Sharing out the kinetic energy in Li₂H₄⁹⁺ as a piece of the square lattice

Nuclei 1–6, of charges 1, 1, 3, 3, 1, 1, are fixed in the xy plane at (0,0), (0,1), (1,1), (2,1), (3,0) and (3,1), in units of 0.6. An electron in ℝ³, at distances r₁, …, r₆ from them, has H = −½Δ − 1/r₁ − 1/r₂ − 3/r₃ − 3/r₄ − 1/r₅ − 1/r₆ in atomic units. How well do fragments of fewer than 6 nuclei bound its ground energy E from below?

Bounds are rounded outwards (lower ones down, upper ones up). Gaps, and the percentages of them closed, come from the printed bounds.

The point group C₂v makes the sites within {1,5}, {2,6} and {3,4} equivalent. The distances are
site | to 1 | to 2 | to 3 | to 4 | to 5 | to 6
1 | 0 | 0.6 | 0.849 | 1.34 | 1.8 | 1.90
2 | 0.6 | 0 | 0.6 | 1.2 | 1.90 | 1.8
3 | 0.849 | 0.6 | 0 | 0.6 | 1.34 | 1.2

If H is an average of Hamiltonians with charges on fewer sites, E is at least the average of their ground energies, since H's ground state is a trial state for each of these fragments. If each fragment's weight is shared among its images under C₂v, it's enough to match the total charges 2 on {1,5}, 2 on {2,6} and 6 on {3,4}. Single atoms do best with charge 10 each and the weights 1/5, 1/5 and 3/5, which gives E ≥ −50. For more sites, a search with linear programs picks weights, and charges in steps of 0.5. Beyond pairs it skips some sets of sites, favouring the most spread out. Pairs are certified in spheroidal coordinates, larger fragments by Birman–Schwinger.

With nearest-neighbour pairs:
−½Δ − 5/r₁ − 5/r₂ (sites 0.6 apart) ≥ −22.78, weight 2/5
−½Δ − 5/r₃ − 5/r₄ (sites 0.6 apart) ≥ −22.78, weight 3/5
The charges add up: (2/5)(5) = 2 on {1,5}; (2/5)(5) = 2 on {2,6}; (3/5)(10) = 6 on {3,4}. So E ≥ −(2/5)(22.78) − (3/5)(22.78) ≥ −22.78.

With all pairs:
−½Δ − 5/r₁ − 5/r₄ (sites 1.34 apart) ≥ −16.41, weight 2/5
−½Δ − 5/r₂ − 5/r₄ (sites 1.2 apart) ≥ −16.97, weight 2/5
−½Δ − 5/r₃ − 5/r₄ (sites 0.6 apart) ≥ −22.78, weight 1/5
The charges add up: (2/5)(5) = 2 on {1,5}; (2/5)(5) = 2 on {2,6}; (2/5)(5) + (2/5)(5) + (1/5)(10) = 6 on {3,4}. So E ≥ −(2/5)(16.41) − (2/5)(16.97) − (1/5)(22.78) ≥ −17.91.

With triples:
−½Δ − 4/r₁ − 3/r₃ − 3.5/r₄ (sites 0.849, 1.34, 0.6 apart) ≥ −15.92, weight 20/49
−½Δ − 3/r₁ − 3.5/r₃ − 4/r₆ (sites 0.849, 1.90, 1.2 apart) ≥ −13.40, weight 6/49
−½Δ − 3/r₂ − 2.5/r₃ − 3.5/r₄ (sites 0.6, 1.2, 0.6 apart) ≥ −14.19, weight 13/49
−½Δ − 3.5/r₂ − 2.5/r₃ − 4/r₄ ≥ −16.28, weight 10/49
The charges add up: (20/49)(4) + (6/49)(3) = 2 on {1,5}; (6/49)(4) + (13/49)(3) + (10/49)(3.5) = 2 on {2,6}; (20/49)(6.5) + (6/49)(3.5) + (13/49)(6) + (10/49)(6.5) = 6 on {3,4}. So E ≥ −(20/49)(15.92) − (6/49)(13.40) − (13/49)(14.19) − (10/49)(16.28) ≥ −15.23.

With quadruples:
−½Δ − 2.5/r₁ − 3/r₃ − 3/r₄ − 1.5/r₆ (sites 0.849, 1.34, 1.90, 0.6, 1.2, 0.6 apart) ≥ −14.58, weight 4/5
−½Δ − 2/r₂ − 3/r₃ − 3/r₄ − 2/r₆ (sites 0.6, 1.2, 1.8, 0.6, 1.2, 0.6 apart) ≥ −15.16, weight 1/5
The charges add up: (4/5)(2.5) = 2 on {1,5}; (4/5)(1.5) + (1/5)(4) = 2 on {2,6}; (4/5)(6) + (1/5)(6) = 6 on {3,4}. So E ≥ −(4/5)(14.58) − (1/5)(15.16) ≥ −14.70.

All 6 nuclei together, with 12 Sturmian shells each, give −14.670 ≤ E ≤ −14.627 in 1.8 s. Gaps are measured from −14.627.
fragments | site sets tried | lower | gap/(−E) | previous gap closed | added time
atoms | 3 | −50 | 242% | – | –
nearest-neighbour pairs | 3 | −22.78 | 56% | 77% | 0.1 s
all pairs | 9 | −17.91 | 22% | 60% | 0.5 s
triples | 8 | −15.23 | 4.1% | 82% | 12 s
quadruples | 7 | −14.70 | 0.50% | 88% | 20 s
About 21% of the last gap is slack in the fragments' own floors, judging by uncertified energies.

By weight, the chosen pairs are 1.14 apart, against 1.15 over all 15 pairs. Searching again without one pair and its equivalents takes −17.91 to −21.18 for {3,4}, −18.97 for {1,4} and −18.74 for {2,4}. The pair bound lets each fragment choose its own state, with these uncertified moments:
state | ⟨−½Δ⟩ | ⟨1/r⟩ at 1,5 | ⟨1/r⟩ at 2,6 | ⟨1/r⟩ at 3,4
{1,4}, charges 5, 5 | 11.8 | 2.82 | – | 2.82
{2,4}, charges 5, 5 | 11.5 | – | 2.84 | 2.84
{3,4}, charges 5, 5 | 11.9 | – | – | 3.46
all 6 | 5.9 | 0.960 | 1.19 | 2.71
On average they pay 11.7 of kinetic energy for 29.6 of attraction, where the real state pays 5.9 for 20.5.